One electron in Si₂H₂²⁹⁺, with neighbouring nuclei 0.5 bohr apart

Nuclei of charges 14, 1, 14 and 1 are fixed in order round a rhombus of side 0.5 bohr, starting at a 120° corner. In atomic units and in the continuum, an electron has h = −∇²/2 − Σ Zₖ/rₖ. Bound its lowest level E.

Final and intermediate bounds are rounded outwards (lower ones down, upper ones up), with their coefficients rounded in the safe direction and distances between nuclei down. Gaps come from the printed bounds.

1. The united atom. With kinetic shares 7/15, 1/30, 7/15, 1/30, h is an average of atoms of charge 30, so E ≥ −30²/2 = −450.

2. A ball around each nucleus. For any vector field F, −∇² ≥ div F − F². Take F outward, of size Z(1 − x²) with x = r/a, in disjoint balls of radius a, and zero outside. In a ball that leaves the potential −W, with W ≤ Z²(1 − x²)²/2 + 2Zx/a + Σ Zₖ/(dₖ − ax), summed over the other nuclei at distances dₖ. That sum is convex, so it lies below its chord. The resulting quartic is convex for x ≥ 0.6, and below that x² − x⁴/2 ≥ 0.82x². Outside the balls the attraction is harmonic, so it peaks on a surface, where it's below W. Hence E ≥ −max W.
Nuclei 1 and 3, a = 0.25: the chord runs from 16/0.5 = 32 to 16/0.25 = 64, so
W ≤ 130 + 144x − 196x² + 98x⁴ ≤ max(130 + 144²/(4·160.72), 176) = 176.
Nuclei 2 and 4, a = 0.25: the chord runs from 28/0.5 + 1/0.866 ≤ 57.16 to 28/0.25 + 1/0.616 ≤ 113.7, so
W ≤ 57.66 + 64.54x − x² + x⁴/2 ≤ max(57.66 + 0.6·64.54 − 0.36·0.82, 121.7) = 121.7.
So E ≥ −176.

3. A trial state. Put e^(−s) at nucleus 1, with s = 14r. Its kinetic energy is (1/2)·14², and its potential is 14·v(s), with v = 1/s − (1/s + 1)e^(−2s).
Charge 14 at the centre: v = 1.
Charge 16 at distance 0.5: s = 7 and v ≥ 0.14285.
So E ≤ (1/2)·14² − 14·(14 + 16·0.14285) ≤ −129.9.

Result: −176 ≤ E ≤ −129.9. Relative to the trial state's total binding, 129.9, the gaps are 246% (united atom) and 35.5% (balls). The nuclei repel by 252/0.5 + 1/(0.5√3) ≥ 505.1, so the total is at least 329.1, above the −98 of separated nuclei.

Second case. Nuclei of charges 14, 1, 14 and 1 are fixed in order round a rhombus of side 1.65 bohr, starting at a 120° corner.

1. The united atom. As in the last case.

2. A ball around each nucleus.
Nuclei 1 and 3, a = 0.825: the chord runs from 16/1.65 ≤ 9.697 to 16/0.825 ≤ 19.40, so
W ≤ 107.697 + 43.65x − 196x² + 98x⁴ ≤ max(107.697 + 43.65²/(4·160.72), 53.347) ≤ 110.7.
Nuclei 2 and 4, a = 0.825: the chord runs from 28/1.65 + 1/2.857 ≤ 17.32 to 28/0.825 + 1/2.032 ≤ 34.44, so
W ≤ 17.82 + 19.55x − x² + x⁴/2 ≤ max(17.82 + 0.6·19.55 − 0.36·0.82, 36.87) ≤ 36.9.
So E ≥ −110.7.

3. A trial state. Put e^(−s) at nucleus 1, with s = 14r. Its kinetic energy is (1/2)·14², and its potential is 14·v(s), with v = 1/s − (1/s + 1)e^(−2s).
Charge 14 at the centre: v = 1.
Charge 16 at distance 1.65: s = 23.1 and v ≥ 0.043290.
So E ≤ (1/2)·14² − 14·(14 + 16·0.043290) ≤ −107.6.

Result: −110.7 ≤ E ≤ −107.6. Relative to the trial state's total binding, 107.6, the gaps are 318% (united atom) and 2.9% (balls). The nuclei repel by 252/1.65 + 1/(1.65√3) ≥ 153.0, so the total is at least 42.3, above the −98 of separated nuclei.

Third case. Nuclei of charges 14, 1, 14 and 1 are fixed in order round a rhombus of side 3 bohr, starting at a 120° corner.

1. The united atom. As in the last case.

2. A ball around each nucleus.
Nuclei 1 and 3, a = 1.5: the chord runs from 16/3 ≤ 5.334 to 16/1.5 ≤ 10.67, so
W ≤ 103.334 + 24.01x − 196x² + 98x⁴ ≤ max(103.334 + 24.01²/(4·160.72), 29.344) ≤ 104.3.
Nuclei 2 and 4, a = 1.5: the chord runs from 28/3 + 1/5.196 ≤ 9.526 to 28/1.5 + 1/3.696 ≤ 18.94, so
W ≤ 10.026 + 10.75x − x² + x⁴/2 ≤ max(10.026 + 0.6·10.75 − 0.36·0.82, 20.276) ≤ 20.3.
So E ≥ −104.3.

3. A trial state. Put e^(−s) at nucleus 1, with s = 14r. Its kinetic energy is (1/2)·14², and its potential is 14·v(s), with v = 1/s − (1/s + 1)e^(−2s).
Charge 14 at the centre: v = 1.
Charge 16 at distance 3: s = 42 and v ≥ 0.023809.
So E ≤ (1/2)·14² − 14·(14 + 16·0.023809) ≤ −103.3.

Result: −104.3 ≤ E ≤ −103.3. Relative to the trial state's total binding, 103.3, the gaps are 336% (united atom) and 0.97% (balls). The nuclei repel by 252/3 + 1/(3√3) ≥ 84.1, so the total is at least −20.2, above the −98 of separated nuclei.